Random springs in a harmonic two-leg ladder: the zero-point energy

Atoms of mass 1 on the infinite two-leg ladder have one displacement x each. A site has 2 leg bonds and 1 rung bond. A bond costs ½K(x_i − x_j)², with K = 2 (leg) and 1 (rung), and each site has a tether 2x². Independently, with probability 1/4, each bond has its stiffness multiplied by 1/4.
Bound the quantum ground-state energy per atom, e, with ħ = 1.

Bounds and ranges, including those in percent, are rounded outwards (lower ends down, upper ends up). Gaps and other percentages come from the printed bounds.

Let ξ = 1 or 1/4 be the factor on a bond's stiffness, so that ξ_k = ⟨ξᵏ⟩ = 13/16, 49/64, 193/256, 769/1024. With D the force-constant matrix in mass-weighted coordinates, e = ½ tr √D per atom. This is 1.477672 to 1.477673 if every ξ = 1, and 1.142687 to 1.142688 if every ξ = 1/4. It is jointly concave in the ξ's and, as a trace norm, jointly convex in their square roots. By Jensen's inequality, the uniform crystal with ξ = 13/16 gives e ≤ 1.4026, and that with ξ = 49/64 = ⟨√ξ⟩² gives e ≥ 1.3830. Raising one ξ lowers D^(−1/2), and with it the slope of e in any other, so e is also concave in the probability. Two pure domains thus give e ≥ 3/4 × 1.477672 + 1/4 × 1.142687 ≥ 1.3939.

At most μ₀ = 1 mode per atom can have ω > 0. The moments μ_k = tr Dᵏ per atom are sums over closed walks on the springs. Staying on one has the weight K(1/m_i + 1/m_j), and stepping to another at the same atom ±K/m (a tether is a spring with one end fixed). Using one bond j times brings a factor ξ_j:
μ₁ = 4 + 5ξ₁ = 129/16
μ₂ = 16 + 40ξ₁ + 18ξ₂ + 16ξ₁² = 2331/32
μ₃ = 64 + 240ξ₁ + 216ξ₂ + 192ξ₁² + 68ξ₃ + 168ξ₁ξ₂ + 24ξ₁³ = 368523/512
μ₄ = 256 + 1280ξ₁ + 1728ξ₂ + 1536ξ₁² + 1088ξ₃ + 2688ξ₁ξ₂ + 384ξ₁³ + 264ξ₄ + 832ξ₁ξ₃ + 432ξ₂² + 576ξ₁²ξ₂ + 16ξ₁⁴ = 31090993/4096

Now 2e sums ω over the modes, and μ_k sums ω²ᵏ. By Hölder's inequality, e ≤ ½√(μ₀μ₁) ≤ 1.4198 and e ≥ ½√(μ₁³/μ₂) ≥ 1.3411. Polynomials that are nonnegative for ω ≥ 0 and have no odd power beyond ω, summed over the modes, do better:
(ω − 3)⁴(ω² + 12ω + 45) = ω⁶ − 45ω⁴ + 1215ω² − 3888ω + 3645 ≥ 0, so 7776e ≤ 3645μ₀ + 1215μ₁ − 45μ₂ + μ₃, or e ≤ 1.3996.
ω(ω − 3)⁴(ω³ + 12ω² + 52.2ω + 86.4) = ω⁸ − 37.8ω⁶ + 567ω⁴ − 5103ω² + 6998.4ω ≥ 0, so 13996.8e ≥ 5103μ₁ − 567μ₂ + 37.8μ₃ − μ₄, or e ≥ 1.3901.

Such polynomials with n double roots need the moments up to μ_2n, and the best roots are Gauss nodes. The moments are exact, from an expansion in the fluctuations of ξ with the listed number of terms.
n | μ_2n/μ_(2n−1) | terms | e ≥ | e ≤ | gap/upper bound | seconds from n − 1 to n
2 | 10.5 | 59 | 1.3940 | 1.3986 | 0.33% | 0.002
3 | 11.4 | 280 | 1.39757 | 1.39795 | 0.027% | 0.002
4 | 11.9 | 1204 | 1.397881 | 1.397911 | 0.0021% | 0.005
5 | 12.2 | 4828 | 1.397906 | 1.397910 | 0.00029% | 0.02
In all, 1.397906 ≤ e ≤ 1.397910.

The random mixture lies 0.285% to 0.286% above two pure domains. At other probabilities, with n = 9:
probability | μ₁ | μ₂ | e ≥ | e ≤ | excess over domains
0.1 | 8.625 | 83.0025 | 1.446079 | 1.446080 | 0.131% to 0.133%
0.5 | 7.125 | 56.8125 | 1.315513 | 1.315514 | 0.407% to 0.408%
0.75 | 6.1875 | 41.90625 | 1.230447 | 1.230448 | 0.327% to 0.328%
0.9 | 5.625 | 33.5025 | 1.178115 | 1.178116 | 0.163% to 0.165%